Boundary terms in a cluster bound for the extended Hubbard model of poly(2,5-pyrazinylene)

An infinite chain of C4H2N2 units is modelled by one π orbital on each of the sites A, C, D, F (carbon); B, E (imine nitrogen). Each cell's bonds, with the far end's cell offset in brackets, are of four types:
  α: A–B, D–E, with t = 2.4
  β: A–F, C–D, with t = 2.4
  γ: B–C, E–F, with t = 2.4
  δ: D–A(1), with t = 2.2
Coordination numbers are 3 for A and D, and 2 for B, C, E and F.

  H = Σ_bonds [−t T_ij + V q_i q_j] + Σ_sites [(U/2) q_i² + ε q_i],

with T_ij = Σ_σ (c†_iσ c_jσ + h.c.) and q_i = n_i − 1. Here V = 1 and U = 5; ε = 0 on A, C, D and F; ε = −1.2 on B and E. Energies are in eV. There is n = 1 electron per site, and e is the ground-state energy per site.

Take the cluster B0 C0 D0 E0 F0 A1, with sites numbered 1 to 6 in that order. Sites are named by position, so B1 is site B of cell 1. Which equalities between the means of equivalent operators raise its lower bound on e most, starting from equal weights?

Bounds are rounded outwards (lower ones down, upper ones up). Gaps and percentages come from the printed numbers.

Averaging a ground state over the lattice's symmetries keeps its energy and gives equivalent terms equal means. The equivalent sites are A ~ D, B ~ E and C ~ F. So if a cluster operator h has the same total coefficient, for each type of term, as one cell of H − μ Σ q_i, then 6e = ⟨h⟩, which is at least the lowest level λ of h over all sectors of particle number and Sᶻ. Each bound has its own best μ, and a cluster's means refer to a mixture of the lowest states of h with the right density. The cluster has the bonds α 34, β 23, γ 12 45, δ 36. Equal weights give
  h = −4.8(T_23 + T_34) − 2.4(T_12 + T_45) − 2.2 T_36 + 2.5(q_1² + q_2² + q_3² + q_4² + q_5² + q_6²) + 2(q_2 q_3 + q_3 q_4) + (q_1 q_2 + q_3 q_6 + q_4 q_5) − 1.2(q_1 + q_4) − μ[(q_1 + q_2 + q_3 + q_4 + q_5 + q_6)],
and e ≥ −2.7578 at μ ≈ 0.00. The largest sector has 400 states. Some of the means that should agree are (uncertified)
  q_3² 0.459, q_6² 0.168;
  q_1² 0.286, q_4² 0.415;
  q_1 0.103, q_4 0.083;
  q_2² 0.414, q_5² 0.278;
  q_2 −0.049, q_5 −0.077.

Upper bounds come from trial states. Uncorrelated sites, filled at random so as to minimize just the on-site terms, have energy 0. A Hartree–Fock state with no appreciable local spins and about equal densities on equivalent sites gives e ≤ −2.3186. Matrix-product states of bond dimension 16, 40 and 100 give e ≤ −2.3741, −2.4256 and −2.4297. A gap is the distance from a lower bound to −2.4297, relative to the energy 2.4297 gained over the uncorrelated sites.

If operators O₁ and O₂ are equivalent in the lattice, a multiple of O₁ − O₂ may be added to h, and the best one forces ⟨O₁⟩ = ⟨O₂⟩. We write X_ij = Σ_σ (c†_iσ c_jσ + h.c.)(n_i,−σ − ½) and R_kij = c†_k↑ c†_k↓ (c_i↓ c_j↑ + c_j↓ c_i↑) + h.c. For the five types of operator whose means disagree most, among simple ones on up to three orbitals, imposing just the most violated relation gives
  q_3² − q_6², with mean 0.291: e ≥ −2.6807;
  q_2² T_45 − q_5² T_12, with mean 0.223: e ≥ −2.7332;
  q_4² T_12 − q_1² T_45, with mean 0.211: e ≥ −2.7389;
  q_5² T_14 − q_2² T_14, with mean 0.158: e ≥ −2.7356;
  q_1² T_25 − q_4² T_25, with mean 0.154: e ≥ −2.7378.
Each step below makes such trials and keeps the best, reoptimizing all coefficients. An arrow is a translation, and ~ another symmetry.
step | O₁ | O₂ | their sites | ⟨O₁⟩, ⟨O₂⟩ before | both after | lower bound | its rise as a share of the starting gap
1 | q_3² | q_6² | D0 ~ A1 | 0.459, 0.168 | 0.423 | −2.6807 | 23%
2 | q_2² T_45 | q_5² T_12 | C0 E0 F0 ~ F0 B0 C0 | 0.611, 0.464 | 0.568 | −2.6723 | 2.6%
3 | q_4² T_12 | q_1² T_45 | E0 B0 C0 ~ B0 E0 F0 | 0.643, 0.506 | 0.603 | −2.6641 | 2.5%
4 | q_1 T_45 | q_4 T_12 | B0 E0 F0 ~ E0 B0 C0 | 0.318, 0.131 | 0.194 | −2.6586 | 1.7%
5 | q_2 | q_5 | C0 ~ F0 | −0.041, −0.115 | −0.058 | −2.6564 | 0.7%
6 | q_3 | q_6 | D0 ~ A1 | −0.011, −0.102 | −0.035 | −2.6544 | 0.6%
7 | q_5² T_14 | q_2² T_14 | F0 B0 E0 ~ C0 B0 E0 | −0.159, −0.179 | −0.170 | −2.6540 | 0.1%
8 | q_1² T_25 | q_4² T_25 | B0 C0 F0 ~ E0 C0 F0 | −0.164, −0.186 | −0.177 | −2.6531 | 0.3%
9 | q_4 T_25 | q_1 T_25 | E0 C0 F0 ~ B0 C0 F0 | −0.042, −0.066 | −0.052 | −2.6528 | 0.1%
10 | X_41 | X_14 | E0 B0 ~ B0 E0 | −0.021, −0.035 | −0.027 | −2.6526 | 0.1%
11 | q_2² | q_5² | C0 ~ F0 | 0.393, 0.385 | 0.390 | −2.6523 | 0.1%
12 | R_215 | R_524 | C0 B0 F0 ~ F0 C0 E0 | −0.116, −0.125 | −0.121 | −2.6520 | 0.1%
13 | q_4² | q_1² | E0 ~ B0 | 0.399, 0.392 | 0.398 | −2.6515 | 0.2%
14 | q_1 | q_4 | B0 ~ E0 | 0.106, 0.100 | 0.103 | −2.6513 | 0.1%
15 | q_2 q_4 | q_1 q_5 | C0 E0 ~ B0 F0 | −0.003, −0.009 | −0.004 | −2.6512 | 0.03%

At step 3 the largest mismatch, 0.155 between T_15 and T_24, would have gained 0.0019, against 0.0082 for the one kept. Steps 2, 3, 4, 7, 8, 9, 10, 12 and 15 bring in operators that h did not contain. Rounded to three decimals, the final certificate, at μ = 0, adds to h
  2.035(q_3² − q_6²) + 0.105(q_2² T_45 − q_5² T_12) + 0.237(q_4² T_12 − q_1² T_45) + 0.148(q_1 T_45 − q_4 T_12) + 0.483(q_2 − q_5) + 0.222(q_3 − q_6) + 0.257(q_5² T_14 − q_2² T_14) + 0.392(q_1² T_25 − q_4² T_25) + 0.185(q_4 T_25 − q_1 T_25) + 0.11(X_41 − X_14) + 1.424(q_2² − q_5²) + 0.217(R_215 − R_524) + 1.156(q_4² − q_1²) + 0.307(q_1 − q_4) + 0.229(q_2 q_4 − q_1 q_5).
With 0, 1, 2, … electrons the lowest levels are about 24.40, 8.69, −3.34, −9.25, −13.30, −14.74, −15.907, −15.43, −14.65, −12.02, −7.46, 4.07, 19.60. The proved minimum gives e ≥ −15.9072/6 = −2.6512.

Optimizing the weights of H's terms imposes 8 relations and gives −2.6523. Whole families, with S_i the spin at i, P_ij = c†_i↑ c†_i↓ c_j↓ c_j↑ + h.c., Y_ij = Σ_σ (c†_iσ c_jσ + h.c.)(n_i,−σ − n_j,−σ)² and S_ij = ½ c†_i σ c_j + h.c. (σ being the Pauli matrices), add to that:
family | more relations | lower bound | share of that gap closed
+ X_ij | 7 | −2.6513 | 0.4%
+ q_k² T_ij | 6 | −2.6515 | 0.4%
+ R_kij | 6 | −2.6517 | 0.3%
+ q_k² S_i·S_j | 6 | −2.6519 | 0.2%
+ q_i q_j | 1 | −2.6519 | 0.2%
+ S_k·S_ij | 6 | −2.6520 | 0.1%
+ T_ij | 1 | −2.6520 | 0.1%
+ S_i·S_j | 2 | −2.6520 | 0.1%
+ q_k T_ij | 6 | −2.6521 | 0.1%
+ Y_ij | 2 | −2.6521 | 0.1%
+ q_k S_i·S_j | 6 | −2.6522 | 0.04%
+ the families on up to two orbitals together | 24 | −2.6508 | 0.7%
+ the families on up to three orbitals together | 62 | −2.6508 | 0.7%
The first eight families' largest mismatches at the optimized weights are X_24 0.025 against X_51 0.010; q_4² T_15 0.044 against q_1² T_24 0.019; R_125 0.023 against R_425 0.001; q_5² S_1·S_4 −0.007 against q_2² S_1·S_4 −0.011; q_2 q_4 −0.002 against q_1 q_5 −0.014; S_2·S_14 −0.005 against S_5·S_14 −0.023; T_15 0.063 against T_24 0.010; S_1·S_5 0.025 against S_2·S_4 0.019.
The families q_i q_j², P_ij, q_k q_i q_j and q_i² q_j², with 13 relations in all, gain next to nothing alone and have no row. The last row took 0.6 s from a warm start, and the 15 chosen relations reach 99.6% of its gain over their starting point.

The gap 0.2211 of the best bound splits among the terms of H by the difference of their uncertified means:
term | coefficient per site | mean in the bound | in the best trial state | part of the gap
q_i² on A and D | 5/6 | 0.424 | 0.408 | −0.013
T_ij on α bonds | −0.8 | 1.122 | 1.198 | −0.061
q_i q_j on α bonds | 1/3 | −0.152 | −0.163 | −0.004
T_ij on β bonds | −0.8 | 1.124 | 1.197 | −0.058
q_i q_j on β bonds | 1/3 | −0.147 | −0.157 | −0.003
T_ij on γ bonds | −0.8 | 1.508 | 1.313 | 0.156
q_i q_j on γ bonds | 1/3 | −0.238 | −0.189 | 0.016
T_ij on δ bonds | −11/30 | 1.133 | 0.654 | 0.176
q_i q_j on δ bonds | 1/6 | −0.149 | −0.064 | 0.014
Three smaller terms, not listed, make up −0.002.

Result: −2.6508 ≤ e ≤ −2.4297 eV, a gap of 9.1%. The lower bound comes from adding the families on up to two orbitals together, by a separate certificate that is not shown. The best mean-field energy found, −2.3186, is too high by 0.1111 to 0.3322.